Exactly solvable pieces for the spin-3/2 Heisenberg model on the triangle-decorated square-octagon lattice, J = (1/2, 1, 1/2, 1/2)

Spins 3/2 sit on the infinite square-octagon lattice with an extra site joined to both ends of every bond. Its 2D cell has ten sites (A1 to A4, B1 to B4, C1, C2), and A4(0,−1) is A4 shifted by (0,−1) cells. Each cell's 18 bonds form four symmetry classes:
class 1, J₁ = 1/2: A1–A2, A1–A3, A2–A4, A3–A4 (original bonds, making squares)
class 2, J₂ = 1: A1–B1, A1–B4, A2–B1, A2–B3, A3–B2, A3–B4, A4–B2, A4–B3 (making octagons)
class 3, J₃ = 1/2: A1–A4(0,−1), A2–A3(−1,0) (original bonds, making dimers)
class 4, J₄ = 1/2: A1–C1, A2–C2, A3–C2(1,0), A4–C1(0,1) (making three-site paths)
H = Σ J Sᵢ·Sⱼ counts each bond once, with ħ = 1. Bound the ground-state energy per site, e.

Decimal bounds are rounded outwards (lower ones down, upper ones up). Gaps and percentages come from the printed numbers.

Let cₖ be the mean of ⟨S·S⟩ over class k. The classes have 2/5, 4/5, 1/5 and 2/5 bonds per site, so e = (1/5)c₁ + (4/5)c₂ + (1/10)c₃ + (1/5)c₄. An operator inequality on a small piece, averaged over its symmetry copies, constrains c₁, c₂, c₃ and c₄ in any state. Minimizing e under such constraints gives a lower bound. A piece's sites are numbered as listed, and a sum of spins shares its letter with its quantum number.

Single bonds allow −15/4 ≤ c₁, c₂, c₃, c₄ ≤ 9/4, so e ≥ −39/8, with the optimum c = (−15/4, −15/4, −15/4, −15/4).

Stars.
(a) On the three-arm star {A1, B1, B4, C1}, K = S₂+S₃+S₄ and T = S₁+K give S₁·K = (1/2)T(T+1) − (1/2)K(K+1) − 15/8, with minimum −33/4 at (K, T) = (9/2, 3) (next −27/4 at (7/2, 2), then −21/4 at (5/2, 1)). Its bonds 1–2, 1–3 (class 2) and 1–4 (class 4) give 2c₂ + c₄ ≥ −33/4, which the last optimum's −45/4 violates.
(b) The three-arm star {A1, B1, B4, A4(0,−1)} has the levels of (a). Its bonds 1–2, 1–3 (class 2) and 1–4 (class 3) give 2c₂ + c₃ ≥ −33/4, which the last optimum's −45/4 violates.
(c) On the four-arm star {A1, A2, A3, B1, B4}, K = S₂+S₃+S₄+S₅ and T = S₁+K give S₁·K = (1/2)T(T+1) − (1/2)K(K+1) − 15/8, with minimum −21/2 at (K, T) = (6, 9/2) (next −9 at (5, 7/2), then −15/2 at (4, 5/2)). Its bonds 1–2, 1–3 (class 1) and 1–4, 1–5 (class 2) give 2c₁ + 2c₂ ≥ −21/2, which the last optimum's −15 violates.
By (a), (b) and (c), e = (1/5)(2c₂ + c₄) + (1/10)(2c₂ + c₃) + (1/10)(2c₁ + 2c₂) ≥ −33/20 − 33/40 − 21/20 = −141/40, now at c = (−9/4, −3, −9/4, −9/4).

Simplices.
(d) On the triangle {A1, C1, A4(0,−1)}, T = S₁+S₂+S₃ gives S₁·S₂ + S₁·S₃ + S₂·S₃ = (1/2)T(T+1) − 45/8, with minimum −21/4 at T = 1/2 (next −15/4 at 3/2, then −5/4 at 5/2). Its bonds 1–3 (class 3) and 1–2, 2–3 (class 4) give c₃ + 2c₄ ≥ −21/4, which the last optimum's −27/4 violates.
(e) The triangle {A1, A2, B1} has the levels of (d). Its bonds 1–2 (class 1) and 1–3, 2–3 (class 2) give c₁ + 2c₂ ≥ −21/4, which the last optimum's −33/4 violates.
The new optimum also rests on a piece of an earlier kind.
(f) On the two-arm star {A1, B1, B4}, K = S₂+S₃ and T = S₁+K give S₁·K = (1/2)T(T+1) − (1/2)K(K+1) − 15/8, with minimum −6 at (K, T) = (3, 3/2) (next −9/2 at (2, 1/2), then −7/2 at (3, 5/2)). Its two bonds of class 2 give 2c₂ ≥ −6, which the last optimum's −6 just meets.
By (f), (d) and (e), e = (1/5)(2c₂) + (1/10)(c₃ + 2c₄) + (1/5)(c₁ + 2c₂) ≥ −6/5 − 21/40 − 21/20 = −111/40, now at c = (3/4, −3, −9/4, −3/2).

Complete multipartite pieces gain nothing, as c = (3/4, −3, −9/4, −3/2) still satisfies the one inequality kept for these pieces: 4c₁ ≥ −12, from equal weights on the square {A1, A4, A2, A3} (opposite corners first).

Pieces with weighted inner bonds.
(g) On the triangle {B1, A1, A2}, K = S₂+S₃ and T = S₁+K give 2S₁·K + S₂·S₃ = T(T+1) − (1/2)K(K+1) − 15/2, with minimum −39/4 at (K, T) = (2, 1/2) and (3, 3/2) (next −31/4 at (1, 1/2), then −27/4 at (2, 3/2)). Its bonds 2–3 (class 1) and 1–2, 1–3 (class 2), counted with their weights, give c₁ + 4c₂ ≥ −39/4, which the last optimum's −45/4 violates.
(h) The triangle {C1, A1, A4(0,−1)} has the levels of (g). Its bonds 2–3 (class 3) and 1–2, 1–3 (class 4), counted with their weights, give c₃ + 4c₄ ≥ −39/4, which the last optimum's −33/4 satisfies.
(i) On the 5-site piece {A1, B1, B4, C1, A4(0,−1)}, K = S₄+S₅, L = S₂+S₃+K and T = S₁+L give 4S₁·L + 3S₄·S₅ = 2T(T+1) − 2L(L+1) + (3/2)K(K+1) − 75/4, with minimum −153/4 at (K, L, T) = (1, 4, 5/2) and (2, 5, 7/2) (next −141/4 at (0, 3, 3/2) and (3, 6, 9/2)). Its bonds 1–2, 1–3 (class 2), 1–5 (class 3) and 1–4, 4–5 (class 4), counted with their weights, give 8c₂ + 4c₃ + 7c₄ ≥ −153/4, which the last optimum's −87/2 violates.
(j) On the three-triangle windmill {A1, A2, B1, A3, B4, C1, A4(0,−1)}, K = S₂+S₃, L = S₄+S₅, M = S₆+S₇, N = K+L+M and T = S₁+N give 4S₁·N + 3S₆·S₇ + 3S₄·S₅ + 3S₂·S₃ = 2T(T+1) − 2N(N+1) + (3/2)M(M+1) + (3/2)L(L+1) + (3/2)K(K+1) − 165/4, with minimum −195/4 at (K, L, M, N, T) = (1, 1, 1, 3, 3/2), (1, 1, 2, 4, 5/2), (1, 2, 2, 5, 7/2) and (2, 2, 2, 6, 9/2) (next −183/4), up to swapping like groups of sites. Its bonds 1–2, 1–4 (class 1), 1–3, 1–5, 2–3, 4–5 (class 2), 1–7 (class 3) and 1–6, 6–7 (class 4), counted with their weights, give 8c₁ + 14c₂ + 4c₃ + 7c₄ ≥ −195/4, which the last optimum's −111/2 violates.
By (g), (h), (i) and (j), e = (17/117)(c₁ + 4c₂) + (1/90)(c₃ + 4c₄) + (1/65)(8c₂ + 4c₃ + 7c₄) + (4/585)(8c₁ + 14c₂ + 4c₃ + 7c₄) ≥ −17/12 − 13/120 − 153/260 − 1/3 = −3817/1560, now at c = (33/52, −135/52, −29/156, −373/156).

Trial states give upper bounds.
Point the spins in a plane, with A1 at 0°, A2 at 0°, A3 at 0°, A4 at 0°, B1 at 180°, B2 at 180°, B3 at 180°, B4 at 180°, C1 at 120°, C2 at 120°, and turn them by 120° and 120° per cell along the two axes. Then c₁ = (9/4)cos 0°, c₂ = (9/4)cos 180°, c₃ = (9/4)cos 120° and c₄ = (9/4)cos 120°, so e ≤ −27/16 = −1.6875.
Put B1, B2, B3, B4, C1 and C2 down and A1, A2, A3 and A4 up in every cell. Then 0 of 4, 8 of 8, 0 of 2 and 4 of 4 bonds are antiparallel, so c = (9/4, −9/4, 9/4, −9/4) and e ≤ −63/40 = −1.575.
On each antiparallel bond, with i up and j down, now apply exp(−2iθ SˣᵢSʸⱼ), and write s = sin θ, u = cos θ. These gates commute, and a partner of spin S shortens a site's mean spin by u^(2S). Summing 2S over a site's partners gives m = 9 (A1, A2, A3, A4) and 6 (B1, B2, B3, B4, C1, C2). With g = uᵐ⁻¹, a gated bond's ⟨S·S⟩ is multiplied by gᵢgⱼ + s(gᵢ + gⱼ), and any other's by u^(2S) for each partner that its ends don't share:
  c₁ = (9/4)u¹²
  c₂ = −(9/4)u¹³ − (9/4)su⁵ − (9/4)su⁸
  c₃ = (9/4)u¹²
  c₄ = −(9/4)u¹³ − (9/4)su⁵ − (9/4)su⁸
At s = 0.18, c ≈ (1.8465, −2.5444, 1.8465, −2.5444) and e ≤ −1.9904.
Or isolate the bonds {A1, B1} and {A4, B3}, the bond {A2, C2} and the two-arm star {A3, B2, B4}, repeated in every cell, and leave the other spin unpolarized. Rotation-averaged ground states make all other bonds vanish. On {A3, B2, B4}, the levels are those of (f). So e ≤ (−2 × 15/4 − 15/8 − 6)/10 = −123/80 = −1.5375.

Each row keeps the pieces above it, except in the last column. Gaps run from the exact fractions above to the −1.9904 of the gated state, relative to its magnitude.
pieces added | inequalities kept for these pieces (the strongest for each left side) | e ≥ | gap | e ≥ from these and single bonds
single bonds | 8 | −4.8750 | 145% | −4.8750
stars | 29 | −3.5250 | 77% | −3.5250
simplices | 2 | −2.7750 | 39% | −3.0750
complete multipartite pieces | 1 | −2.7750 | 39% | −4.7250
pieces with weighted inner bonds | 163 | −2.4468 | 23% | −2.4468
The last column also rests on:
  for simplices, e = (2/5)c₂ + (1/10)(c₃ + 2c₄) + (1/5)(c₁ + 2c₂) ≥ −3/2 − 21/40 − 21/20 = −123/40
  for complete multipartite pieces, e = (4/5)c₂ + (1/10)c₃ + (1/5)c₄ + (1/20)(4c₁) ≥ −3 − 3/8 − 3/4 − 3/5 = −189/40
Of the inequalities kept in all rows together, 184 aren't printed above, as no bound in the table needs them.

So −2.4468 ≤ e ≤ −1.9904. The gated state leaves slack 1.4189 in (g), 1.4189 in (h), 7.4700 in (i) and 17.4756 in (j). Multiplied by 17/117, 1/90, 1/65 and 4/585, that is 45%, 3%, 25% and 26% of the gap of 0.4564 (99% in all, owing to rounding). With e ≤ −1.9904, single bonds and the lettered inequalities force c₁ ≥ −2.121; −3.000 ≤ c₂ ≤ −1.548; −3.000 ≤ c₄ ≤ 1.673.

Varying J₄ alone also uses:
  4c₁ + 11c₂ + 4c₃ ≥ −153/4, from weights 4 (1–2, 1–3, 1–4, 1–5) and 3 (4–5) on the 5-site piece {A1, B4, A4(0,−1), A2, B1}
The bound is then a broken line:
J₄ | optimal c | e ≥
0 to 7/16 | (33/52, −135/52, −159/52, −3/4) | −1173/520 − (3/10)J₄
7/16 to 1 | (33/52, −135/52, −29/156, −373/156) | −3071/1560 − (373/390)J₄
1 to 2 | (7/12, −31/12, 9/4, −3) | −69/40 − (6/5)J₄